Densest packings on the simple cubic lattice that avoid given separations

The infinite simple cubic lattice consists of the integer points (x, y, z), with metric R² = x² + y² + z². Each site has an occupation n = 0 or 1. Pairs fall into symmetry classes, and no two particles may form a pair of an excluded class.

class | R² | example | pairs per site
1 | 1 | (0,0,0) to (1,0,0) | 3
4 | 4 | (0,0,0) to (2,0,0) | 3
5 | 5 | (0,0,0) to (2,1,0) | 12
6 | 6 | (0,0,0) to (2,1,1) | 12
8 | 9 | (0,0,0) to (2,2,1) | 12

Bound the greatest density θ of this hard-core gas, over all configurations, when the excluded classes are {1, 4, 5}, {1, 4, 5, 6} or {1, 4, 5, 6, 8}.

An inequality that holds in every state of a small cluster can be averaged over all the cluster's symmetry images. That makes it a linear constraint on θ = ⟨n⟩ in any configuration, periodic or not. Below, a, b, c, … are the values on a cluster's sites, in order, and brackets give the classes of their pairs.

Excluding {1, 4, 5}.
On the pair a (0,0,0), b (1,0,0) [excluded], ⟨(1−a)(1−b)⟩ = 1 − 2θ ≥ 0. Hence θ ≤ 1/2.
On the straight row a (0,0,0), b (1,0,0), c (2,0,0) [all pairs excluded], only one particle fits, so 1 − 3θ ≥ 0. Hence θ ≤ 1/3.
On a (−1,0,0), b (0,0,0), c (1,0,0), d (0,2,0) [all pairs excluded], only one particle fits, so 1 − 4θ ≥ 0. Hence θ ≤ 1/4.
With particles only where x + y − z ≡ 0 mod 4 (4-site cell, space group R-3m), θ = 1/4 is attained.

Excluding {1, 4, 5, 6}.
On a (0,0,0), b (1,0,0), c (2,0,0), d (0,1,0), e (2,1,0), f (0,2,0), g (1,2,0), k (2,2,0), l (0,0,1), m (1,0,1), o (2,0,1), p (0,1,1), r (2,1,1), s (0,2,1), t (1,2,1), u (2,2,1), v (0,1,2), w (1,1,2), β (2,1,2), add these lines, whose means follow the arrows:
  −(b + g + l + o + s + u + v + β) → −8θ
  bl + bo + gs + gu + lv + mp + mr + oβ + pt + rt + sv + uβ − (am + ap + cm + cr + fp + ft + kr + kt + mw + pw + rw + tw) → 0, in a further class 2, with R² = 2
  mv + mβ + tv + tβ − (dm + dt + em + et) → 0, in a further class 3, with R² = 3
  lu + os − (ak + cf) → 0, in a further class 7, with R² = 8
Over 108 allowed states the least sum is −1, so 1 − 8θ ≥ 0. Hence θ ≤ 1/8.
With particles only at (0,0,0), (1,1,3), with periods (2,2,0), (2,0,2), (0,2,2) (16-site cell, space group Fd-3m), θ = 1/8 is attained.

Excluding {1, 4, 5, 6, 8}. The bound θ ≤ 1/8 still holds.
With the same packing, θ = 1/8 is attained.

excluded classes | sites in the largest cluster that the bound uses | upper bound | packing's density | gap relative to that density
{1, 4, 5} | 4 | 1/4 | 1/4 | 0
{1, 4, 5, 6} | 19 | 1/8 | 1/8 | 0
{1, 4, 5, 6, 8} | 19 | 1/8 | 1/8 | 0